Local-energy lower bounds in the M = 0⁺ sector of charges −3, −1, +4 with masses 3, 1, 6 in a plane

Particles 1, 2 and 3 have charges −3, −1, +4 and masses 3, 1, 6, and move in a continuous plane, with 1/r potentials. With ħ = 1,
H = p₁²/6 + p₂²/2 + p₃²/12 − 12/r₁ − 4/r₂ + 3/r₁₂,
where r₁ and r₂ are measured from particle 3 and p₃ = −p₁ − p₂.
The M = 0⁺ sector has angular momentum 0 and even parity under reflection. Its continuum starts at E∞ = −576, the 1s energy of the pair (1, 3), whose reduced mass is 2. Bound the bottom E₁ of its spectrum from below without knowing any higher level, with gaps relative to the binding energy B = E∞ − E₁.

Bounds and the final range are rounded outwards (lower ends down, upper ends up). Gaps come from the printed numbers.

Barta's inequality. Take φ = exp(−S), which needn't be normalizable. Writing ψ = φf gives ⟨H⟩ = ∫ |φ|² Σᵢ|∇ᵢf|²/(2mᵢ) + ⟨Hφ/φ⟩, so E₁ is at least the infimum of the local energy Hφ/φ = V + Σᵢ(ΔᵢS − |∇ᵢS|²)/(2mᵢ). The poles of the potential V cancel if S's slope in each distance is exactly that pair's reduced mass times its attraction, divided by ½ (in a plane), here 2 × 12/0.5, (6/7) × 4/0.5 and −0.75 × 3/0.5. That gives S₀ = 48r₁ + (48/7)r₂ − 4.5r₁₂ and, with θᵢ the angle at particle i,
Hφ/φ = −8637/14 + 72 cos θ₁ + (216/7) cos θ₂ − (384/7) cos θ₃.
This is least on a straight line, since a stationary triangle would need all three cosines' coefficients to share a strict sign. With particle 1, 2 or 3 in the middle it is −9981/14, −8829/14 or −6429/14, so E₁ ≥ −9981/14. Dropping the repulsion and p₃² gives −896, which is worse. From above, 111 Hylleraas terms give E₁ ≤ −577.903, which sets the scale B ≈ 1.903.

Cubic corrections. Take S = S₀ + P/(ℓ² + r₁² + r₂²) with ℓ = 0.04, where the cubic P leaves those slopes unchanged wherever two particles meet. Hφ/φ is concave in P, so the best P solves a convex problem. Its terms were dropped one at a time, always the one least missed on a sample of triangles. The table admits them in the reverse order, and gives the best bound so far:
term added | E₁ ≥ | gap/B
r₂(r₁² − r₁₂²) | −9981/14 | 71
r₁₂² | −679 | 53
r₁³ | −620.2 | 22
[r₁r₂(r₁ + r₂ − r₁₂) + r₁₂(r₁² + r₂²)/2] | −606.9 | 15
r₁(r₂² − r₁₂²) | −605.8 | 15
r₁₂³ | −605.5 | 15
r₂³ | −598.3 | 11
r₂² | −593.5 | 8.2
r₁² | −590.1 | 6.4
r₁₂(r₁² − r₂²) | −589.7 | 6.2
With all the terms, ℓ = 0.02 gives −592.6, ℓ = 0.09 gives −597.9 and ℓ = 0.2 gives −617.1.

Certificates. Clearing denominators turns Hφ/φ − E into a polynomial of degree 11, and its Bernstein coefficients are checked to be nonnegative on boxes of size and shape that cover all triangles, however large. With P's coefficients rounded, which can cost a little,
P = 0.106r₁₂² − 3.16r₁³ − 2.39r₂(r₁² − r₁₂²) proves E₁ ≥ −620.3;
P = 0.139r₁² + 0.0709r₂² + 0.0324r₁₂² − 7.02r₁³ − 1.99r₂³ − 1.2r₁₂³ − 2.01r₁(r₂² − r₁₂²) − 3.93r₂(r₁² − r₁₂²) + 3.88[r₁r₂(r₁ + r₂ − r₁₂) + r₁₂(r₁² + r₂²)/2] proves E₁ ≥ −590.7. On a few triangles, the local energy of S₀ compares as follows with that for the last P, whose three parts use the unrounded slopes:
r₁, r₂, r₁₂ | Hφ/φ for S₀ | S's three slopes | V | terms linear in S | quadratic term | Hφ/φ
0.01, 0.02, 0.01 | −713 | 48.4, 7.43, −3.33 | −1100 | 1254 | −714 | −560
0.01, 0.02, 0.02 | −586 | 48.3, 7.88, −2.60 | −1250 | 1384 | −613 | −479
0.01, 0.05, 0.04 | −713 | 48.1, 5.99, −0.390 | −1205.0 | 1267.5 | −650.4 | −587.9
0.02, 0.01, 0.01 | −631 | 46.8, 7.51, −3.51 | −700 | 805 | −619 | −514
0.02, 0.03, 0.04 | −527 | 46.8, 7.96, −1.16 | −658 | 681 | −550 | −527
0.04, 0.05, 0.01 | −713 | 45.0, 7.18, −3.44 | −80 | 150 | −625 | −555
0.05, 0.02, 0.04 | −596 | 42.0, 8.42, −1.63 | −365 | 443 | −506 | −428
0.06, 0.08, 0.1 | −549 | 42.6, 6.95, 0.522 | −220.0 | 186.3 | −488.8 | −522.5

What holds the cubic bound down at ℓ = 0.04. The dual optimum (uncertified) is a distribution over the triangles where Hφ/φ is least. Each row merges nearby triangles and shows the heaviest:
weight | r₁, r₂, r₁₂
39% | infinitely large, as 0.01 : 1.00 : 1.00
39% | 0.0208, 0.0812, 0.0937
9% | 0.0082, 0.0542, 0.0460 (flat)
6% | infinitely large, as 1.00 : 1.00 : ≈ 0 (flat)
6% | 0.0164, 0.0164, ≈ 0 (flat)
1% | all others

Higher degrees. Take S = S₀ + P/(ℓ² + r₁² + r₂²)ⁿ, with P of degree 2n + 1 and ℓ from a coarse scan:
n | coefficients | ℓ | E₁ ≥ | gap/B | seconds
1 | 10 | 0.04 | −589.7 | 6.2 | 1
2 | 40 | 0.03 | −579.08 | 0.62 | 10
3 | 98 | 0.04 | −578.138 | 0.12 | 50
So −578.138 ≤ E₁ ≤ −577.903. The binding energy lies between 1.903 and 2.138.